Electron capture from Li²⁺ (n = 3) into Al¹²⁺ (n = 10)

An electron in ℝ³ has H = −½Δ − 13/r_A − 3/r_B in atomic units, with A and B fixed R apart. In ξ = (r_A+r_B)/R and η = (r_B−r_A)/R, the level 12oσ of AlLi¹⁵⁺ has axial angular momentum m = 0, no node in ξ and 11 nodes in η, and 13qσ has one more in η (the names are those of the united atom). How close do their energies E come for 20 ≤ R ≤ 35?

Bounds are rounded outwards (lower ones down, upper ones up). Percentages and the tables' bounds on the gap come from the printed numbers.

A's n = 10 parabolic state with n₁ = 0, n₂ = 9 has E ≈ −0.8450 − 3/R − 405/(13R²) − 343.5/R³, and B's n = 3 state with n₂ = 2 has E ≈ −1/2 − 13/R − 39/R² − 104/R³. To order 1/R these uncertified curves meet at 10/(69/200) = 29.0, and with all their terms at 28.9. Their combinations have 9 + 2 = 11 or 12 nodes in η.

With E = −2p²/R², 2r_Ar_B(H−E) is the sum of X = −∂(ξ²−1)∂ + p²(ξ²−1) − 16Rξ on ξ > 1 and Y = −∂(1−η²)∂ + p²(1−η²) − 10Rη on |η| < 1. Both levels use X's lowest eigenvalue α, with Y's twelfth or 13th β. Those never coincide, so 12oσ and 13qσ can't cross. As α + β grows with p and vanishes at a level, the level is above a trial energy exactly when α + β > 0 there. On Laguerre and Legendre series, X and Y are diagonal plus a sum of squares. Dropping the squares beyond a cut gives exact floors under α and β, and zeroing the coefficients beyond it gives ceilings.
At R = 28.3 and p = 20.2, 12oσ has α ≤ −424.3 and β ≤ 423.8, so α + β ≤ −0.5, and 13qσ has α ≥ −424.4 and β ≥ 424.7, so α + β ≥ 0.3. In Y, 408.0(1−η²) − 283.0η crests at η = −0.35 with the value 457.1, 33.3 above 12oσ's β ≈ 423.8, so the electron has to tunnel from B to A.

At 28.3, cuts at N Laguerre and L Legendre terms give:
N | L | 12oσ | 13qσ | apart by at least | time
2 | 20 | [−3.13, −0.99] | [−2.17, −0.89] | overlap | 10 ms
2 | 23 | [−1.62, −1.01] | [−1.44, −0.95] | overlap | 10 ms
3 | 26 | [−1.23, −1.01] | [−1.05, −0.99] | overlap | 20 ms
3 | 29 | [−1.0272, −1.0200] | [−1.0185, −1.0157] | 0.0015 | 20 ms
3 | 32 | [−1.02141, −1.02096] | [−1.01724, −1.01675] | 0.00372 | 20 ms
4 | 35 | [−1.02101, −1.02099] | [−1.01679, −1.01678] | 0.0042 | 20 ms

From 20 to 35 the two trade places. The last column has each one's probability (uncertified) of being on B's side of the crest in Y's potential.
R | 12oσ | 13qσ | gap ≤ | on B
20 | [−1.27, −1.26] | [−1.13, −1.12] | 0.15 | 0.65, 0.26
27 | [−1.049, −1.048] | [−1.034, −1.033] | 0.016 | 0.90, 0.10
28 | [−1.0265, −1.0264] | [−1.0211, −1.0210] | 0.0055 | 0.70, 0.30
28.3 | [−1.020997, −1.020996] | [−1.016786, −1.016785] | 0.00422 | 0.39, 0.60
28.6 | [−1.0168, −1.0167] | [−1.0116, −1.0115] | 0.0053 | 0.12, 0.87
29.5 | [−1.008, −1.007] | [−0.995, −0.994] | 0.014 | 0.01, 0.99
35 | [−0.969, −0.968] | [−0.908, −0.907] | 0.062 | <0.01, >0.99

A table says nothing between its rows, but the product RE falls as R grows, by the virial theorem. So on a stretch [x, y] the gap is at least (y × 13qσ's floor at y − x × 12oσ's ceiling at x)/y. For instance,
on [33, 35], (33×0.98 − 35×0.908)/35 ≥ 0.0160;
on [31.6, 33], (31.6×0.989 − 33×0.936)/33 ≥ 0.0110;
on [30.6, 31.6], (30.6×0.997 − 31.6×0.958)/31.6 ≥ 0.00744;
on [28.303, 28.37], (28.303×1.0209 − 28.37×1.0157)/28.37 ≥ 0.00278;
on [28.235, 28.303], (28.235×1.022 − 28.303×1.0168)/28.303 ≥ 0.00274;
on [28.161, 28.235], (28.161×1.0233 − 28.235×1.0178)/28.235 ≥ 0.00281;
on [22.7, 24.8], (22.7×1.175 − 24.8×1.065)/24.8 ≥ 0.0105;
on [20, 22.7], (20×1.265 − 22.7×1.098)/22.7 ≥ 0.0165.
25 stretches prove a gap of at least 0.00250, 50 stretches (1.2 s) prove 0.00390, and 100 stretches (2.4 s) prove 0.00415. So the least gap is in [0.00415, 0.00422], which fixes it to 1.7%; its top end is 0.84% of Li²⁺'s n = 3 binding energy.

The slopes of the two series differ by 10/R² + 15.7/R³ − 718/R⁴ = 0.0121 at R = 28.3. With that, Landau–Zener theory (no bound) gives even odds of capture in one passage at the radial speed π(0.00422)²/(2 ln 2 × 0.0121) = 0.0033.